# One sum-of-squares proof for a whole range of a parameter: one Cl–F σ bond and one lone pair of ClF at 1.68 Å

ClF, with its nuclei 1.68 Å apart along z. We keep 4 electrons in 3 localized RHF/cc-pVDZ orbitals, and freeze the other 22. Filled in the mean field: 1 = p(F), 2 = σ(Cl–F). Empty: 3 = σ*(Cl–F).

H = Σ h_pq E_pq + ½ Σ (pq|rs) (E_pq E_rs − δ_qr E_ps), where E_pq = a†_p↑ a_q↑ + a†_p↓ a_q↓. It is defined by these rounded integrals, in units of 5 millihartree, with h_pq = h_qp and (pq|rs) = (qp|rs) = (rs|pq). Any others are zero.
h11 = −579, h22 = −592, h33 = −387, h23 = 116
(11|11) = 182, (11|22) = 134, (11|33) = 106, (22|22) = 148, (22|33) = 117, (33|33) = 107
(12|12) = 8, (13|13) = 4, (23|23) = 36
(11|23) = −47, (22|23) = −28, (33|23) = −10
(12|13) = −5

Bounds in tables are rounded outwards, and gaps and percentages come from the printed numbers. Means, estimates and other approximate numbers below are rounded one at a time, so a list of them can miss its exact total in the last digit, and one that shows as zero may just be small.

Write E12 for E_pq with p = 1 and q = 2, n1 = E11, T12 = E12 + E21 and d1 = n1 (n1 − 1)/2. Consider H + λW for 0 ≤ λ ≤ 1, with
W = −850 − 137 n1 − 184 n2 + 19 n3 − T23 − H
At λ = 1 this replaces H by its spin-averaged Fock operator, with a constant that keeps the mean-field energy fixed. Perturbation theory follows this path backwards, starting at λ = 1 and switching the correlation on. Let E(λ) be the lowest energy of 4 electrons in a singlet with the symmetry of the configurations below, which H and W don't connect to any others. Bounds on a grid of values give only the chords between them. The aim is a curved lower bound for every λ at once, by interpolating between sums of squares for the two ends.

## The matrices

Use these orthogonal configurations, where |2↑↓⟩ means a†_1↑ a†_1↓ a†_2↑ a†_3↓ acting on the vacuum, and so on:
φ1 = |220⟩
φ2 = |2↑↓⟩ − |2↓↑⟩
φ3 = |202⟩
φ4 = |022⟩
Their squared norms form the diagonal matrix G = (1, 2, 1, 1). Measure all energies from −1492. The lower triangle of ⟨φi|H + 1492|φj⟩, which we now call H, is
φ1: 0
φ2: −2, 316
φ3: 36, 34, 265
φ4: 4, 10, 8, 185
and that of ⟨φi|W|φj⟩ is
φ1: 0
φ2: 0, 90
φ3: −36, −36, 141
φ4: −4, −10, −8, 127

## Upper bounds

Any fixed vector x of coefficients has an energy that is linear in λ, and so gives an upper bound for every λ. Diagonalize numerically at the start, the middle and the end, and scale and round each ground state:
x = (50, 1, −7, −1) gives E(λ) ≤ (−12698 + 33138 λ)/2552 ≈ −4.98 + 12.99 λ
x = (100, 1, −5, −1) gives E(λ) ≤ (−30354 + 40842 λ)/10028 ≈ −3.03 + 4.07 λ
x = (1, 0, 0, 0) gives E(λ) ≤ 0

## The two ends, and the chord

A symmetric matrix is a sum of squares if Gaussian elimination meets only positive pivots, since each step completes one square. Take energies just under the computed ones at the ends, and lower them by small margins that are chosen later:
M = H + 5.01 G has pivots of about 5.0, 325, 4.1 and 64.
N = H + W + 0.03 G has pivots of about 0.030, 273, 406 and 312.
So (1 − λ) M + λ N is a sum of squares too, and E(λ) ≥ −5.01 + 4.98 λ. This says that E is concave. At λ = ½ the chord is about 1.53 below the upper bound, with both rounded outwards as in the table at the end, so there may be room to add κ λ(1 − λ), with κ up to about 6.12.

## Adding a curvature

Multiplying the linear terms by (1 − λ) + λ = 1 gives
(1 − λ) M + λ N − κ λ(1 − λ) G = (1 − λ)² M + λ² N + λ(1 − λ)(M + N − κG).
So it is enough that M + N − κG be positive. But M + N is twice the matrix at λ = ½, measured from the chord, so this allows only about half the room. Here and below, we find the largest κ that works by diagonalizing numerically, and round it down. With κ = 3.04 its pivots are about 2.0, 718, 9.9 and 44.

## Interpolating inside the squares

The other half is lost because (1 − λ)² M + λ² N doesn't vanish on the ground state at λ. Let A and B be the square roots (G^(−½) M G^(−½))^½ G^½ and (G^(−½) N G^(−½))^½ G^½, so that AᵀA = M and BᵀB = N. A nearly annihilates the first ground state and B the last, so if those states are similar, A and B map a state in between to nearly opposite vectors, and C = (1 − λ) A + λ B nearly annihilates it. For any A and B, the matrix above equals
CᵀC + (1 − λ)² (M − AᵀA) + λ² (N − BᵀB) + λ(1 − λ)(M + N − AᵀB − BᵀA − κG).
To leave room for rounding them to one decimal, use M − 0.02 G and N − 0.02 G under the square roots, and multiply A by 0.9 and B by 0.97. Those multiples of G are the margins. To find them and the two factors, we back off in small steps until M − AᵀA and N − BᵀB are positive. We keep the first choice that works, which need not give the best bound. The rows of A are then
(0.3, −0.3, 2, 0.2)
(−0.2, 16.2, 0.8, 0.2)
(2, 1.1, 14.6, 0.2)
(0.2, 0.3, 0.2, 12.4)
and those of B are
(0, −0.1, 0, 0)
(−0.1, 19.5, 0, 0)
(0, −0.1, 19.5, 0)
(0, 0, 0, 17.1)

M − AᵀA has pivots of about 0.84, 61, 2.1 and 10, and N − BᵀB of about 0.020, 26, 26 and 20. The lower triangle of M + N − AᵀB − BᵀA is
φ1: 5
φ2: 1.75, 100.44
φ3: −2.92, −3.39, 106.64
φ4: 0.6, 1.01, 0.68, 77.96
Subtracting κG with κ = 4.88 leaves pivots of about 0.12, 65, 7.1 and 13. That is 80% of the room.

## Result

All the pivots' signs were checked in exact arithmetic, so for every λ from 0 to 1 it is proved that, measured from −1492,
E(λ) ≥ −5.01 + 4.98 λ + 4.88 λ(1 − λ).
The table compares this with the best of the three upper bounds, and with diagonalizing in floating point, which isn't part of the proof.

| λ | chord | lower bound | upper bound | computed E |
| --- | --- | --- | --- | --- |
| 0 | −5.01 | −5.01 | −4.97 | −4.98 |
| 0.25 | −3.77 | −2.85 | −2.00 | −2.49 |
| 0.5 | −2.52 | −1.30 | −0.99 | −1.00 |
| 0.75 | −1.28 | −0.36 | 0.00 | −0.23 |
| 1 | −0.03 | −0.03 | 0.00 | −0.01 |

# The same method for the π electrons of the molecule CN=[SiH]O

The molecule CH₅NOSi (SMILES CN=[SiH]O). Bond lengths in Å: N–Si 1.61. We keep 4 electrons in 3 localized RHF/6-31G orbitals, and freeze the other 36. Filled in the mean field: 1 = p(O), 2 = π(N–Si). Empty: 3 = π*(N–Si). Only the repulsion integrals that round to at least 20 millihartree in size are kept, and the mean field of the others is included in h.

H = Σ h_pq E_pq + ½ Σ (pq|rs) (E_pq E_rs − δ_qr E_ps), where E_pq = a†_p↑ a_q↑ + a†_p↓ a_q↓. It is defined by these rounded integrals, in units of 10 millihartree, with h_pq = h_qp and (pq|rs) = (qp|rs) = (rs|pq). Any others are zero.
h11 = −166, h22 = −130, h33 = −103, h12 = −3, h13 = −7, h23 = −5
(11|11) = 71, (11|22) = 21, (11|33) = 28, (22|22) = 49, (22|33) = 37, (33|33) = 37
(13|13) = 4, (23|23) = 11
(11|13) = 11, (11|23) = −4, (22|12) = −2, (22|13) = −3, (22|23) = 12, (33|23) = 2
(12|23) = −2

Consider H + λW for 0 ≤ λ ≤ 1, with
W = 20 T23
At λ = 1 this mixes orbitals 2 and 3, as an electric field would. Let E(λ) be the lowest energy of 4 electrons in a singlet.

## The matrices

Use these orthogonal configurations, where |2↑↓⟩ means a†_1↑ a†_1↓ a†_2↑ a†_3↓ acting on the vacuum, and so on:
φ1 = |220⟩
φ2 = |2↑↓⟩ − |2↓↑⟩
φ3 = |202⟩
φ4 = |↑2↓⟩ − |↓2↑⟩
φ5 = |↑↓2⟩ − |↓↑2⟩
φ6 = |022⟩
Their squared norms form the diagonal matrix G = (1, 2, 1, 2, 2, 1). Measure all energies from −388. The lower triangle of ⟨φi|H + 388|φj⟩, which we now call H, is
φ1: 0
φ2: −2, 72
φ3: 11, −22, 62
φ4: 0, 10, 4, 90
φ5: 0, −10, −6, −10, 118
φ6: 4, 0, 0, −22, −10, 134
The nonzero elements of ⟨φi|W|φj⟩, with i ≥ j, are
W21 = 40, W32 = 40, W54 = −40

## Upper bounds

Diagonalize numerically at the start, the middle and the end, and scale and round each ground state:
x = (50, −1, −9, 0, −1, −2) gives E(λ) ≤ (−5316 − 3280 λ)/2589 ≈ −2.05 − 1.27 λ
x = (50, −11, −9, 1, −1, −1) gives E(λ) ≤ (1044 − 36000 λ)/2828 ≈ 0.37 − 12.73 λ
x = (50, −18, −3, 1, −1, −1) gives E(λ) ≤ (21016 − 67600 λ)/3162 ≈ 6.65 − 21.38 λ

## The two ends, and the chord

Take energies just under the computed ones at the ends, and lower them by small margins that are chosen later:
M = H + 2.1 G has pivots of about 2.1, 74, 4.7, 86, 109 and 24.
N = H + W + 14.8 G has pivots of about 15, 4.0, 43, 75, 99 and 63.
So (1 − λ) M + λ N is a sum of squares too, and E(λ) ≥ −2.1 − 12.7 λ. At λ = ½ the chord is about 2.46 below the upper bound, with both rounded outwards as in the table at the end, so there may be room to add κ λ(1 − λ), with κ up to about 9.84.

## Adding a curvature

Multiplying the linear terms by (1 − λ) + λ = 1 gives
(1 − λ) M + λ N − κ λ(1 − λ) G = (1 − λ)² M + λ² N + λ(1 − λ)(M + N − κG).
So it is enough that M + N − κG be positive. With κ = 4.88 its pivots are about 12, 60, 15, 131, 165 and 2.2.

## Interpolating inside the squares

Let A and B be the square roots (G^(−½) M G^(−½))^½ G^½ and (G^(−½) N G^(−½))^½ G^½, so that AᵀA = M and BᵀB = N.
To leave room for rounding them to one decimal, use M − 0.02 G and N − 0.05 G under the square roots, and multiply A by 0.9 and B by 0.94. The rows of A are then
(0.3, 0, 1.2, 0, 0.1, 0.3)
(0, 7.7, −1, 0.5, −0.5, 0)
(1.2, −1.5, 7, 0.3, −0.4, 0)
(0, 0.5, 0.2, 8.6, −0.4, −0.8)
(0.1, −0.5, −0.3, −0.4, 9.9, −0.3)
(0.3, 0, 0, −1.1, −0.5, 10.5)
and those of B are
(1.7, 4.3, 0.8, −0.1, 0.2, 0.3)
(3, 8.4, 0.6, 0.4, −0.4, 0)
(0.8, 0.9, 8.2, 0.2, −0.3, 0)
(−0.1, 0.4, 0.1, 10, −2.1, −0.8)
(0.1, −0.4, −0.2, −2.1, 11.2, −0.4)
(0.3, −0.1, 0, −1.1, −0.5, 11.4)

M − AᵀA has pivots of about 0.47, 14, 0.78, 17, 21 and 3.0, and N − BᵀB of about 2.2, 0.38, 5.4, 8.2, 2.8 and 17. The lower triangle of M + N − AᵀB − BᵀA is
φ1: 13.76
φ2: 11.9, 50.34
φ3: 7.35, 0.27, 25.22
φ4: −0.18, 2.99, 0.79, 37.18
φ5: 0.1, −2.52, −1.24, −13.19, 45.18
φ6: 0.82, 0.16, −0.54, −5.79, −3.82, 43.8
Subtracting κG with κ = 6.88 leaves pivots of about 6.9, 16, 0.81, 7.2, 15 and 9.8. That is 70% of the room.

## Result

All the pivots' signs were checked in exact arithmetic, so for every λ from 0 to 1 it is proved that, measured from −388,
E(λ) ≥ −2.1 − 12.7 λ + 6.88 λ(1 − λ).
The table compares this with the best of the three upper bounds, and with diagonalizing in floating point, which isn't part of the proof.

| λ | chord | lower bound | upper bound | computed E |
| --- | --- | --- | --- | --- |
| 0 | −2.10 | −2.10 | −2.05 | −2.08 |
| 0.25 | −5.28 | −3.99 | −2.81 | −3.35 |
| 0.5 | −8.45 | −6.73 | −5.99 | −6.01 |
| 0.75 | −11.63 | −10.34 | −9.38 | −9.84 |
| 1 | −14.80 | −14.80 | −14.73 | −14.74 |

# The same method for the π electrons of formaldonitrone with its H4–C–N–O dihedral at 0°

Formaldonitrone (CH₃NO, SMILES C=[NH+][O-]), with its H4–C–N–O dihedral at 0°. Bond lengths in Å: C–N 1.29; N–O 1.24. We keep 4 electrons in 3 localized RHF/6-31G* orbitals, and freeze the other 20. Filled in the mean field: 1 = π(C–N), 2 = p(O). Empty: 3 = π*(C–N–O). Only the repulsion integrals that round to at least 20 millihartree in size are kept, and the mean field of the others is included in h.

H = Σ h_pq E_pq + ½ Σ (pq|rs) (E_pq E_rs − δ_qr E_ps), where E_pq = a†_p↑ a_q↑ + a†_p↓ a_q↓. It is defined by these rounded integrals, in units of 5 millihartree, with h_pq = h_qp and (pq|rs) = (qp|rs) = (rs|pq). Any others are zero.
h11 = −332, h22 = −342, h33 = −264, h12 = −34, h13 = 34, h23 = −11
(11|11) = 102, (11|22) = 65, (11|33) = 97, (22|22) = 130, (22|33) = 77, (33|33) = 99
(12|12) = 5, (13|13) = 28, (23|23) = 18
(11|13) = −10, (11|23) = −13, (22|12) = 7, (22|13) = −12, (22|23) = 28, (33|13) = −7, (33|23) = −8
(12|13) = −11

Consider H + λW for 0 ≤ λ ≤ 1, with
W = −482 − 105 n1 − 87 n2 + 38 n3 − 27 T12 + 2 T23 − H
At λ = 1 this replaces H by its spin-averaged Fock operator, with a constant that keeps the mean-field energy fixed. Perturbation theory follows this path backwards, starting at λ = 1 and switching the correlation on. Let E(λ) be the lowest energy of 4 electrons in a singlet.

## The matrices

Use these orthogonal configurations, where |2↑↓⟩ means a†_1↑ a†_1↓ a†_2↑ a†_3↓ acting on the vacuum, and so on:
φ1 = |220⟩
φ2 = |2↑↓⟩ − |2↓↑⟩
φ3 = |202⟩
φ4 = |↑2↓⟩ − |↓2↑⟩
φ5 = |↑↓2⟩ − |↓↑2⟩
φ6 = |022⟩
Their squared norms form the diagonal matrix G = (1, 2, 1, 2, 2, 1). Measure all energies from −866. The lower triangle of ⟨φi|H + 866|φj⟩, which we now call H, is
φ1: 0
φ2: 4, 168
φ3: 18, −68, 207
φ4: 0, 54, 0, 204
φ5: 0, −10, −68, −36, 270
φ6: 28, 22, 5, 6, −54, 155
and that of ⟨φi|W|φj⟩ is
φ1: 0
φ2: 0, 82
φ3: −18, 72, 43
φ4: 0, 0, 0, 82
φ5: 0, 10, 14, 32, 266
φ6: −28, −22, −5, −6, 0, 131

## Upper bounds

Diagonalize numerically at the start, the middle and the end, and scale and round each ground state:
x = (100, −5, −11, 1, −6, −18) gives E(λ) ≤ (−78113 + 204015 λ)/10569 ≈ −7.39 + 19.30 λ
x = (100, −2, −5, 0, −2, −7) gives E(λ) ≤ (−47624 + 66920 λ)/10090 ≈ −4.72 + 6.63 λ
x = (50, −1, 0, 0, 0, 0) gives E(λ) ≤ (−232 + 82 λ)/2502 ≈ −0.09 + 0.03 λ

## The two ends, and the chord

Take energies just under the computed ones at the ends, and lower them by small margins that are chosen later:
M = H + 7.46 G has pivots of about 7.5, 181, 138, 199, 244 and 1.9.
N = H + W + 0.09 G has pivots of about 0.090, 72, 250, 246, 524 and 281.
So (1 − λ) M + λ N is a sum of squares too, and E(λ) ≥ −7.46 + 7.37 λ. At λ = ½ the chord is about 2.38 below the upper bound, with both rounded outwards as in the table at the end, so there may be room to add κ λ(1 − λ), with κ up to about 9.52.

## Adding a curvature

Multiplying the linear terms by (1 − λ) + λ = 1 gives
(1 − λ) M + λ N − κ λ(1 − λ) G = (1 − λ)² M + λ² N + λ(1 − λ)(M + N − κG).
So it is enough that M + N − κG be positive. With κ = 4.7 its pivots are about 2.9, 401, 313, 464, 760 and 1.0.

## Interpolating inside the squares

Let A and B be the square roots (G^(−½) M G^(−½))^½ G^½ and (G^(−½) N G^(−½))^½ G^½, so that AᵀA = M and BᵀB = N.
To leave room for rounding them to one decimal, use M − 0.05 G and N − 0.02 G under the square roots, and multiply A by 0.94 and B by 0.9. The rows of A are then
(0.7, 0.6, 1.2, −0.1, 0.7, 2)
(0.4, 12.2, −2, 1.8, −0.5, 0.6)
(1.2, −2.8, 13.4, 0.1, −2.5, 0)
(0, 1.8, 0.1, 13.7, −1, 0.1)
(0.5, −0.5, −1.8, −1, 15.5, −1.5)
(2, 0.9, 0, 0.1, −2.2, 11.7)
and those of B are
(0.1, 0.3, 0, 0, 0, 0)
(0.2, 14.2, 0.1, 1.5, 0, 0)
(0, 0.1, 14.2, 0, −1.5, 0)
(0, 1.5, 0, 15.2, −0.1, 0)
(0, 0, −1.1, −0.1, 20.7, −1)
(0, 0, 0, 0, −1.5, 15.2)

M − AᵀA has pivots of about 1.1, 21, 15, 23, 28 and 0.21, and N − BᵀB of about 0.040, 14, 47, 27, 101 and 53. The lower triangle of M + N − AᵀB − BᵀA is
φ1: 7.25
φ2: −0.51, 81.42
φ3: 1.75, 0.54, 80.43
φ4: −0.9, 16.2, −1.4, 83.02
φ5: −5.52, 6.32, −12.03, −0.13, 165.1
φ6: −2.22, −1.45, 1.49, 0.91, −10.45, 89.87
Subtracting κG with κ = 6.93 leaves pivots of about 0.32, 67, 64, 63, 47 and 1.0. That is 73% of the room.

## Result

All the pivots' signs were checked in exact arithmetic, so for every λ from 0 to 1 it is proved that, measured from −866,
E(λ) ≥ −7.46 + 7.37 λ + 6.93 λ(1 − λ).
The table compares this with the best of the three upper bounds, and with diagonalizing in floating point, which isn't part of the proof.

| λ | chord | lower bound | upper bound | computed E |
| --- | --- | --- | --- | --- |
| 0 | −7.46 | −7.46 | −7.39 | −7.40 |
| 0.25 | −5.62 | −4.32 | −3.06 | −3.57 |
| 0.5 | −3.78 | −2.05 | −1.40 | −1.42 |
| 0.75 | −1.94 | −0.64 | −0.06 | −0.37 |
| 1 | −0.09 | −0.09 | −0.05 | −0.07 |

# The same method for 4 electrons in 3 orbitals of formaldonitrone with its H4–C–N–O dihedral at 80°

Formaldonitrone (CH₃NO, SMILES C=[NH+][O-]), turned about its C–N bond so that the dihedral H4–C–N–O is 80° (from 0°). Bond lengths in Å: C–N 1.29; N–O 1.25. We keep 4 electrons in 3 localized RHF/6-31G* orbitals, and freeze the other 20. Filled in the mean field: 1 = π(C–N), 2 = π(N–O). Empty: 3 = π*(C–N–O). Only the repulsion integrals that round to at least 20 millihartree in size are kept, and the mean field of the others is included in h.

H = Σ h_pq E_pq + ½ Σ (pq|rs) (E_pq E_rs − δ_qr E_ps), where E_pq = a†_p↑ a_q↑ + a†_p↓ a_q↓. It is defined by these rounded integrals, in units of 5 millihartree, with h_pq = h_qp and (pq|rs) = (qp|rs) = (rs|pq). Any others are zero.
h11 = −318, h22 = −346, h33 = −273, h12 = −37, h13 = 30, h23 = −3
(11|11) = 98, (11|22) = 68, (11|33) = 92, (22|22) = 116, (22|33) = 89, (33|33) = 99
(12|12) = 7, (13|13) = 25, (23|23) = 25
(11|12) = 4, (11|23) = −17, (22|12) = 6, (22|13) = −15, (22|23) = 24, (33|12) = 6, (33|13) = −11
(12|13) = −12

Consider H + λW for 0 ≤ λ ≤ 1, with
W = −472 − 91 n1 − 101 n2 + 39 n3 − 27 T12 − T23 − H
At λ = 1 this replaces H by its spin-averaged Fock operator, with a constant that keeps the mean-field energy fixed. Perturbation theory follows this path backwards, starting at λ = 1 and switching the correlation on. Let E(λ) be the lowest energy of 4 electrons in a singlet.

## The matrices

Use these orthogonal configurations, where |2↑↓⟩ means a†_1↑ a†_1↓ a†_2↑ a†_3↓ acting on the vacuum, and so on:
φ1 = |220⟩
φ2 = |2↑↓⟩ − |2↓↑⟩
φ3 = |202⟩
φ4 = |↑2↓⟩ − |↓2↑⟩
φ5 = |↑↓2⟩ − |↓↑2⟩
φ6 = |022⟩
Their squared norms form the diagonal matrix G = (1, 2, 1, 2, 2, 1). Measure all energies from −856. The lower triangle of ⟨φi|H + 856|φj⟩, which we now call H, is
φ1: 0
φ2: −2, 202
φ3: 25, −50, 189
φ4: 0, 42, 0, 176
φ5: 0, −8, −42, −56, 264
φ6: 25, 24, 7, −22, −38, 139
and that of ⟨φi|W|φj⟩ is
φ1: 0
φ2: 0, 78
φ3: −25, 48, 91
φ4: 0, 12, 0, 84
φ5: 0, 8, −12, 58, 276
φ6: −25, −24, −7, 22, −16, 121

## Upper bounds

Diagonalize numerically at the start, the middle and the end, and scale and round each ground state:
x = (100, 0, −13, −4, −5, −18) gives E(λ) ≤ (−83039 + 215599 λ)/10575 ≈ −7.85 + 20.39 λ
x = (100, 1, −5, −1, −1, −7) gives E(λ) ≤ (−49008 + 68048 λ)/10080 ≈ −4.86 + 6.75 λ
x = (1, 0, 0, 0, 0, 0) gives E(λ) ≤ 0

## The two ends, and the chord

Take energies just under the computed ones at the ends, and lower them by small margins that are chosen later:
M = H + 7.92 G has pivots of about 7.9, 217, 109, 183, 248 and 1.8.
N = H + W + 0.04 G has pivots of about 0.040, 180, 280, 244, 530 and 255.
So (1 − λ) M + λ N is a sum of squares too, and E(λ) ≥ −7.92 + 7.88 λ. At λ = ½ the chord is about 2.50 below the upper bound, with both rounded outwards as in the table at the end, so there may be room to add κ λ(1 − λ), with κ up to about 10.00.

## Adding a curvature

Multiplying the linear terms by (1 − λ) + λ = 1 gives
(1 − λ) M + λ N − κ λ(1 − λ) G = (1 − λ)² M + λ² N + λ(1 − λ)(M + N − κG).
So it is enough that M + N − κG be positive. With κ = 4.94 its pivots are about 3.0, 483, 264, 423, 769 and 2.0.

## Interpolating inside the squares

Let A and B be the square roots (G^(−½) M G^(−½))^½ G^½ and (G^(−½) N G^(−½))^½ G^½, so that AᵀA = M and BᵀB = N.
To leave room for rounding them to one decimal, use M − 0.05 G and N − 0.02 G under the square roots, and multiply A by 0.94 and B by 0.97. The rows of A are then
(0.7, −0.1, 1.6, 0.3, 0.5, 1.9)
(−0.1, 13.6, −1.4, 1.4, −0.2, 0.8)
(1.6, −2, 13, 0, −1.6, 0.1)
(0.2, 1.4, 0, 12.8, −1.8, −0.8)
(0.4, −0.2, −1.1, −1.8, 15.4, −1.1)
(1.9, 1.1, 0.1, −1.2, −1.6, 11.1)
and those of B are
(0.1, −0.2, 0, 0, 0, 0)
(−0.1, 16.2, 0, 1.6, 0, 0)
(0, −0.1, 16.2, 0, −1.6, 0)
(0, 1.6, 0, 15.6, 0.1, 0)
(0, 0, −1.1, 0.1, 22.4, −1.1)
(0, 0, 0, 0, −1.6, 15.6)

M − AᵀA has pivots of about 1.1, 26, 11, 20, 30 and 0.61, and N − BᵀB of about 0.020, 8.6, 16, 8.7, 32 and 15. The lower triangle of M + N − AᵀB − BᵀA is
φ1: 7.8
φ2: −1.03, 52.36
φ3: −0.78, 4.48, 53.34
φ4: −2.89, 9.32, 0.37, 48.44
φ5: −3.45, 0.96, −7.54, 9.98, 120.12
φ6: −4.31, −4.67, 1.4, 6.05, −7.46, 58.22
Subtracting κG with κ = 7.12 leaves pivots of about 0.68, 37, 45, 21, 84 and 0.87. That is 71% of the room.

## Result

All the pivots' signs were checked in exact arithmetic, so for every λ from 0 to 1 it is proved that, measured from −856,
E(λ) ≥ −7.92 + 7.88 λ + 7.12 λ(1 − λ).
The table compares this with the best of the three upper bounds, and with diagonalizing in floating point, which isn't part of the proof.

| λ | chord | lower bound | upper bound | computed E |
| --- | --- | --- | --- | --- |
| 0 | −7.92 | −7.92 | −7.85 | −7.86 |
| 0.25 | −5.95 | −4.62 | −3.17 | −3.83 |
| 0.5 | −3.98 | −2.20 | −1.48 | −1.51 |
| 0.75 | −2.01 | −0.68 | 0.00 | −0.35 |
| 1 | −0.04 | −0.04 | 0.00 | −0.01 |

# The same method for 4 electrons in 3 orbitals of formaldonitrone with its H4–C–N–O dihedral at 88°

Formaldonitrone (CH₃NO, SMILES C=[NH+][O-]), turned about its C–N bond so that the dihedral H4–C–N–O is 88° (from 0°). Bond lengths in Å: C–N 1.29; N–O 1.24. We keep 4 electrons in 3 localized RHF/6-31G* orbitals, and freeze the other 20. Filled in the mean field: 1 = π(C–N), 2 = π(N–O). Empty: 3 = π*(C–N–O). Only the repulsion integrals that round to at least 20 millihartree in size are kept, and the mean field of the others is included in h.

H = Σ h_pq E_pq + ½ Σ (pq|rs) (E_pq E_rs − δ_qr E_ps), where E_pq = a†_p↑ a_q↑ + a†_p↓ a_q↓. It is defined by these rounded integrals, in units of 5 millihartree, with h_pq = h_qp and (pq|rs) = (qp|rs) = (rs|pq). Any others are zero.
h11 = −292, h22 = −355, h33 = −275, h12 = −24, h13 = 27, h23 = 5
(11|11) = 94, (11|22) = 66, (11|33) = 86, (22|22) = 115, (22|33) = 96, (33|33) = 102
(12|12) = 7, (13|13) = 23, (23|23) = 25
(11|12) = 4, (11|13) = 6, (11|23) = −14, (22|13) = −22, (22|23) = 16, (33|12) = 6, (33|13) = −12
(12|13) = −7, (12|23) = −10

Consider H + λW for 0 ≤ λ ≤ 1, with
W = −459 − 73 n1 − 115 n2 + 41 n3 − 20 T12 − T13 − H
At λ = 1 this replaces H by its spin-averaged Fock operator, with a constant that keeps the mean-field energy fixed. Perturbation theory follows this path backwards, starting at λ = 1 and switching the correlation on. Let E(λ) be the lowest energy of 4 electrons in a singlet.

## The matrices

Use these orthogonal configurations, where |2↑↓⟩ means a†_1↑ a†_1↓ a†_2↑ a†_3↓ acting on the vacuum, and so on:
φ1 = |220⟩
φ2 = |2↑↓⟩ − |2↓↑⟩
φ3 = |202⟩
φ4 = |↑2↓⟩ − |↓2↑⟩
φ5 = |↑↓2⟩ − |↓↑2⟩
φ6 = |022⟩
Their squared norms form the diagonal matrix G = (1, 2, 1, 2, 2, 1). Measure all energies from −835. The lower triangle of ⟨φi|H + 835|φj⟩, which we now call H, is
φ1: 0
φ2: 0, 220
φ3: 25, −32, 195
φ4: −2, 28, 20, 148
φ5: 0, −38, −16, −42, 258
φ6: 23, 14, 7, −38, −24, 126
and that of ⟨φi|W|φj⟩ is
φ1: 0
φ2: 0, 92
φ3: −25, 32, 117
φ4: 0, 12, −20, 80
φ5: 0, 40, −24, 42, 282
φ6: −23, −14, −7, 36, −16, 102

## Upper bounds

Diagonalize numerically at the start, the middle and the end, and scale and round each ground state:
x = (100, −1, −12, −2, −3, −18) gives E(λ) ≤ (−73342 + 191854 λ)/10496 ≈ −6.99 + 18.28 λ
x = (100, 0, −5, 1, −1, −6) gives E(λ) ≤ (−42871 + 58391 λ)/10065 ≈ −4.26 + 5.80 λ
x = (1, 0, 0, 0, 0, 0) gives E(λ) ≤ 0

## The two ends, and the chord

Take energies just under the computed ones at the ends, and lower them by small margins that are chosen later:
M = H + 7.03 G has pivots of about 7.0, 234, 109, 149, 255 and 1.3.
N = H + W + 0.04 G has pivots of about 0.040, 312, 312, 123, 535 and 225.
So (1 − λ) M + λ N is a sum of squares too, and E(λ) ≥ −7.03 + 6.99 λ. At λ = ½ the chord is about 2.19 below the upper bound, with both rounded outwards as in the table at the end, so there may be room to add κ λ(1 − λ), with κ up to about 8.76.

## Adding a curvature

Multiplying the linear terms by (1 − λ) + λ = 1 gives
(1 − λ) M + λ N − κ λ(1 − λ) G = (1 − λ)² M + λ² N + λ(1 − λ)(M + N − κG).
So it is enough that M + N − κG be positive. With κ = 4.33 its pivots are about 2.7, 537, 280, 354, 787 and 0.48.

## Interpolating inside the squares

Let A and B be the square roots (G^(−½) M G^(−½))^½ G^½ and (G^(−½) N G^(−½))^½ G^½, so that AᵀA = M and BᵀB = N.
To leave room for rounding them to one decimal, use M − 0.03 G and N − 0.02 G under the square roots, and multiply A by 0.9 and B by 0.97. The rows of A are then
(0.6, 0.1, 1.5, 0.1, 0.3, 1.7)
(0.1, 13.6, −0.9, 0.9, −1, 0.4)
(1.5, −1.2, 12.7, 0.8, −0.6, 0.2)
(0, 0.9, 0.6, 11.2, −1.3, −1.3)
(0.2, −1, −0.4, −1.3, 14.7, −0.7)
(1.7, 0.6, 0.2, −1.8, −1, 10.1)
and those of B are
(0, 0, 0, −0.2, 0, 0)
(0, 17.1, 0, 1.2, 0, 0)
(0, 0, 17.1, 0, −1.1, 0)
(−0.1, 1.2, 0, 14.6, 0, −0.1)
(0, 0, −0.8, 0, 22.5, −0.9)
(0, 0, 0, −0.1, −1.2, 14.6)

M − AᵀA has pivots of about 1.5, 45, 21, 28, 48 and 0.013, and N − BᵀB of about 0.030, 18, 19, 2.8, 30 and 14. The lower triangle of M + N − AᵀB − BᵀA is
φ1: 7.07
φ2: −1.62, 78.86
φ3: −0.43, 2.39, 79.09
φ4: −2.71, 9.79, −2.08, 60.62
φ5: −0.94, 4.56, −10.77, 6.11, 146.92
φ6: −1.77, −0.85, −0.2, 6.08, −8.21, 64.63
Subtracting κG with κ = 6.84 leaves pivots of about 0.23, 54, 71, 13, 124 and 11. That is 78% of the room.

## Result

All the pivots' signs were checked in exact arithmetic, so for every λ from 0 to 1 it is proved that, measured from −835,
E(λ) ≥ −7.03 + 6.99 λ + 6.84 λ(1 − λ).
The table compares this with the best of the three upper bounds, and with diagonalizing in floating point, which isn't part of the proof.

| λ | chord | lower bound | upper bound | computed E |
| --- | --- | --- | --- | --- |
| 0 | −7.03 | −7.03 | −6.98 | −6.99 |
| 0.25 | −5.29 | −4.00 | −2.80 | −3.45 |
| 0.5 | −3.54 | −1.83 | −1.35 | −1.37 |
| 0.75 | −1.79 | −0.51 | 0.00 | −0.32 |
| 1 | −0.04 | −0.04 | 0.00 | −0.02 |